An electron around a charged core in a spherical shell with Robin walls: local-energy bounds

In effective atomic units, H = −½∇² + 1/r acts in the 3D continuum region 3 < r < 9, with ∂ψ/∂r = 0 at r = 3 and ∂ψ/∂r = −0.25ψ at r = 9. Bound E, the second level with ℓ = 0, from both sides. Levels are counted within that sector.

Bounds, including intermediate ones, are rounded outwards (lower ones down, upper ones up). Gaps and shortfalls come from the printed numbers.

Since 1/r ≥ 1/9, and the second level without it is at least 0.2043, E ≥ 0.3154.

Put r = 3 + 6x and write the radial function as f(x)/r. On 0 < x < 1,
  Hf = [−(1 + 2x)f″ + 24f]/(72 + 144x).
The boundary conditions are f′(0) = 2f(0) and f′(1) = −(5/6)f(1). Any such f with one simple node and a bounded local energy e = Hf/f is the second eigenfunction of H − e, with eigenvalue 0, so E lies between the extremes of e. The node is put at x = 3/5. For e to stay finite, f needs f″(3/5) = 0.

The simplest choice is f = 621 + 1242x − 4626x² + 200x³ + 1975x⁴ = (3 − 5x)(207 + 759x − 277x² − 395x³). Then e = (671 + 2427x + 236x² − 790x³)/(1242 + 7038x + 7446x² − 5694x³ − 4740x⁴), which is least near x = 0.60 and greatest at x = 0, so 0.323 ≤ E ≤ 671/1242.

Degree 7 allows:
  f = (3 − 5x)(18 + 66x + 71x² − 86x³ − 195x⁴ + 206x⁵ − 50x⁶) = 54 + 108x − 117x² − 613x³ − 155x⁴ + 1593x⁵ − 1180x⁶ + 250x⁷,
  f′ = 108 − 234x − 1839x² − 620x³ + 7965x⁴ − 7080x⁵ + 1750x⁶,
  f″ = −234 − 3678x − 1860x² + 31860x³ − 35400x⁴ + 10500x⁵,
  (72 + 144x)·Hf = 1530 + 6738x + 6408x² − 42852x³ − 32040x⁴ + 98532x⁵ − 49320x⁶ + 6000x⁷,
  e = (85 + 516x + 1216x² − 354x³ − 2370x⁴ + 1524x⁵ − 200x⁶)/(216 + 1224x + 2436x² + 672x³ − 4404x⁴ − 2208x⁵ + 4344x⁶ − 1200x⁷).
Expand both polynomials in x^j(1 − x)^(7 − j):
j | numerator | denominator | ratio
0 | 85 | 216 | 0.3935
1 | 1111 | 2736 | 0.4061
2 | 6097 | 14316 | 0.4259
3 | 16441 | 38772 | 0.4240
4 | 21669 | 54684 | 0.3963
5 | 13975 | 35868 | 0.3896
6 | 4093 | 10440 | 0.3920
7 | 417 | 1080 | 0.3861
The denominators are positive, so f has no other zero and e is a weighted mean of the ratios. Rows 7 and 2 prove 0.3861 ≤ E ≤ 0.4259. Subdivision sharpens that to 0.3861 ≤ E ≤ 0.4153, with e least at x = 1.

The next level in the sector is Δ ≈ 0.411 higher. Polynomials that share a numerical solution's node, near x = 0.6112, are fitted to flatten e about its energy. Checked exactly, they give:
degree | lower | upper | gap/Δ | seconds
6 | 0.394 | 0.408 | 0.034 | 0.01
8 | 0.40353 | 0.40392 | 9.5e-4 | 0.01
10 | 0.4037199 | 0.4037235 | 8.8e-6 | 0.03
12 | 0.40372161 | 0.40372186 | 6.1e-7 | 0.03

At E ≈ 0.40372 the eigenfunction's series begins 1 + 2x − 2.53x² − 9.69x³ + 1.07x⁴ + 8.54x⁵, and f/54 begins 1 + 2x − 2.17x² − 11.4x³ − 2.87x⁴ + 29.5x⁵. The printed f of degree 7 has ⟨r⟩ ≈ 5.623, against 5.550 for the eigenfunction (both uncertified). Its bounds are 0.071 Δ apart, while its mean energy is only 5.5e-4 Δ below E (from unrounded values). With the node held at 3/5, the fit of degree 12 gives only 0.385 ≤ E ≤ 0.413, a gap of 0.068 Δ. The comparison bound falls short of the best upper bound by 0.21 Δ (potential's minimum).

Local-energy bounds on the same level as the outer wall moves:
outer wall's r | lower | upper
7.2 | 0.59716 | 0.59717
8.4 | 0.45052 | 0.45053
9 | 0.40372 | 0.40373
10.8 | 0.31155 | 0.31156